Choosing moments to bound the energy of a seven-site cluster with 14 bonds in the extended Hubbard model

The seven sites have one orbital each, and the 14 bonds are 1–2–…–7, 1–4, 1–7, 2–5, 2–6, 2–7, 3–6, 4–6 and 4–7. The Hamiltonian is H = −t Σ hᵢⱼ + U Σ nᵢ↑nᵢ↓ + V Σ (nᵢ − 1)(nⱼ − 1), where hᵢⱼ = Σσ (c†ᵢσ cⱼσ + h.c.) hops along a bond. Here t = −1, U = 4 and V = 1.5 on the bonds, so energies are in units of |t|.

E₀ is the lowest energy of this finite lattice model with five electrons. Which of 10 families of constraints raise a lower bound on it most?

Bounds are rounded outwards (lower ones down, upper ones up), and in the table of candidates, shares between 1.5% and 2% are rounded down. Unless stated otherwise, gaps and percentages come from the printed numbers.

The one-electron levels are −2.6272, −1.7425, −0.5460, 0 (twice), 0.7724 and 4.1433, so five free electrons leave an open shell, with one in the orbital at −0.5460, at a total of −9.29. With the interaction, the best determinant found gives E₀ ≤ −6.8997, and a Lanczos vector of spin 1/2 over 735 determinants gives E₀ ≤ −7.3093. Their difference, 0.4096, serves as the correlation energy.

A ground state chosen with total Sᶻ = ½ makes the matrix ⟨A†B⟩ positive semidefinite for A, B in any list of operators, and has ⟨A†(Σnᵢ − 5)⟩ = ⟨A†(Sᶻ − ½)⟩ = 0, so the least ⟨H⟩ under these conditions is a lower bound. The first list has 1, cᵢσ, nᵢ, nᵢ↑nᵢ↓, cᵢ↑cᵢ↓, the spins Sᵢ and their adjoints. Averaging over the four permutations of the sites that preserve H leaves 165 unknown moments, and the bound is −10.1436. No state has the optimal moments found. They make site 6 empty, single and double with probabilities p₀ = 0.000, p₁ = 0.971 and p₂ = 0.029, for which Cauchy–Schwarz limits √(⟨h₂₆⟩² + ⟨h₃₆⟩² + ⟨h₄₆⟩² + ⟨h₅₆⟩² + ⟨h₆₇⟩²) to √(8p₁)(√p₀ + √p₂) = 0.47, yet they have √(0.532² + 0.763² + 0.532² + 0.763² + 0.871²) = 1.58.

At site 1 the equations of motion are
  [c₁↑, H] = c₂↑ + c₄↑ + c₇↑ + 4n₁↓c₁↑ + φc₁↑,
  [n₁↓c₁↑, H] = 4n₁↓c₁↑ + φn₁↓c₁↑ + (n₁↓c₂↑ − S⁻₁c₂↓ + c†₂↓c₁↑c₁↓) + (n₁↓c₄↑ − S⁻₁c₄↓ + c†₄↓c₁↑c₁↓) + (n₁↓c₇↑ − S⁻₁c₇↓ + c†₇↓c₁↑c₁↓),
where φ = 1.5(n₂ − 1) + 1.5(n₄ − 1) + 1.5(n₇ − 1) is the potential of the other sites.
They suggest some of these 10 candidates, each taken together with adjoints, spin-rotated images and i ↔ j:
- Hubbard operators: nᵢ↓cᵢ↑ on the 7 sites
- bond hops: c†ᵢσ cⱼσ′ on the 14 bonds
- spin-dressed electrons: Sᶻᵢcⱼ↑ + S⁻ᵢcⱼ↓ on the 14 bonds
- charge-dressed electrons: nᵢcⱼ↑ on the 14 bonds
- pair-dressed holes: c†ⱼ↓cᵢ↑cᵢ↓ on the 14 bonds
- spin-3/2 operators: S⁺ᵢcⱼ↓ on the 14 bonds
- exchange operators: Sᵢ·Sⱼ on the 14 bonds
- distant spin dressings: Sᶻᵢcₖ↑ + S⁻ᵢcₖ↓ on the 7 pairs i, k two bonds apart
- distant charge dressings: nᵢcₖ↑ on the 7 pairs i, k two bonds apart
- two-site density matrices: ρ ⪰ 0 on the 14 bonds

Each round tries every candidate left. The table gives the share of the remaining gap that it closes, and the best is kept. A row ends when its family is kept. We stop after six rounds. Figures for sets whose bounds aren't printed use unrounded values.

candidate | round 1 | round 2 | round 3 | round 4 | round 5 | round 6
Hubbard operators | 15% | 8% | 41% | 59%
bond hops | 68%
spin-dressed electrons | 0.3% | 5% | 33% | 37% | 53%
charge-dressed electrons | 46% | 24%
pair-dressed holes | 5% | 9% | 20% | 29% | 23% | 33%
spin-3/2 operators | 1.6% | 5% | 12% | 13% | 19% | 25%
exchange operators | <0.1% | 1% | 2% | 1% | 0% | 1%
distant spin dressings | 1% | 5% | 11% | 22% | 22% | 40%
distant charge dressings | 46% | 10% | 41%
two-site density matrices | 12% | 1.7% | 4% | 3% | 3% | 1.7%

round | added | moments | largest block | seconds for the kept set | E₀ ≥ | gap/correlation energy
1 | bond hops | 637 | 42 | 0.6 | −8.2024 | 218%
2 | charge-dressed electrons | 893 | 42 | 0.9 | −7.9875 | 166%
3 | distant charge dressings | 1125 | 42 | 1.4 | −7.7074 | 97%
4 | Hubbard operators | 1125 | 42 | 2.0 | −7.4708 | 39%
5 | spin-dressed electrons | 1813 | 42 | 5.8 | −7.3857 | 19%
6 | distant spin dressings | 2181 | 49 | 11 | −7.3554 | 11%

The distant charge dressings work together with the charge-dressed electrons: they raise the bound by 0.086 in round 2, but by 0.2801 in round 3. Once the bond hops are in, the gain from distant charge dressings falls from 1.304 to 0.086. Leaving one family out of the final set multiplies its gap by 1.03 (bond hops), 3.9 (charge-dressed electrons), 3.5 (distant charge dressings), 3.4 (Hubbard operators), 2.7 (spin-dressed electrons) and 1.66 (distant spin dressings).

Here are some uncertified moments of the optima found, beside the symmetry-averaged trial state's. Some spin correlations are left out.

moment | round 1 | round 2 | round 6 | trial state
⟨n₁⟩ | 0.564 | 0.558 | 0.464 | 0.452
⟨n₂⟩ | 1.010 | 1.025 | 1.154 | 1.168
⟨n₃⟩ | 0.407 | 0.395 | 0.307 | 0.294
⟨n₆⟩ | 0.979 | 0.994 | 1.016 | 1.031
⟨n₇⟩ | 0.622 | 0.608 | 0.598 | 0.593
⟨n₁↑n₁↓⟩ | 0.004 | 0.007 | 0.015 | 0.015
⟨n₂↑n₂↓⟩ | 0.221 | 0.168 | 0.236 | 0.239
⟨n₃↑n₃↓⟩ | 0.002 | 0.003 | 0.009 | 0.009
⟨n₆↑n₆↓⟩ | 0.103 | 0.126 | 0.171 | 0.184
⟨n₇↑n₇↓⟩ | 0.009 | 0.011 | 0.029 | 0.031
⟨h₁₂⟩ | −0.718 | −0.724 | −0.754 | −0.770
⟨h₁₇⟩ | −0.520 | −0.523 | −0.464 | −0.450
⟨h₂₃⟩ | −0.635 | −0.618 | −0.620 | −0.624
⟨h₂₆⟩ | −0.432 | −0.412 | −0.347 | −0.350
⟨h₂₇⟩ | −0.425 | −0.395 | −0.342 | −0.332
⟨S₁·S₂⟩ | – | – | −0.095 | −0.098
⟨S₁·S₇⟩ | – | – | 0.014 | 0.014
⟨S₂·S₃⟩ | – | – | −0.049 | −0.050
⟨S₂·S₆⟩ | – | – | 0.0004 | 0.001

The mean occupations per one-electron orbital, each rounded on its own, are:

level | round 1 | round 2 | round 6 | trial state
−2.6272 | 1.966 | 1.947 | 1.916 | 1.928
−1.7425 | 1.762 | 1.786 | 1.795 | 1.842
−0.5460 | 0.338 | 0.334 | 0.195 | 0.144
0.0000 | 0.387 | 0.406 | 0.508 | 0.505
0.7724 | 0.132 | 0.072 | 0.040 | 0.037
4.1433 | 0.026 | 0.048 | 0.038 | 0.040

With the multipliers checked in interval arithmetic, the families kept give −7.3554 ≤ E₀ ≤ −7.3093. For other values of V, here is the bracket with the first list and Hubbard operators, and the share of it that one more family closes.

V | 0 | 0.5 | 1 | 2 | 4
E₀ ≤ | −6.846 | −6.687 | −6.779 | −9.499 | −21.780
E₀ ≥ | −7.550 | −8.002 | −8.624 | −11.505 | −23.069
bond hops | 12% | 39% | 53% | 93% | 99%
spin-dressed electrons | 58% | 25% | 11% | 5% | 12%
charge-dressed electrons | 25% | 56% | 67% | 91% | 98%
pair-dressed holes | 10% | 6% | 4% | 5% | 2%
spin-3/2 operators | 4% | 2% | 1% | 3% | 12%
exchange operators | 0% | 0% | 0% | 0% | 0%
distant spin dressings | 25% | 12% | 5% | 6% | 6%
distant charge dressings | 11% | 47% | 64% | 92% | 92%
two-site density matrices | 14% | 22% | 16% | 13% | 23%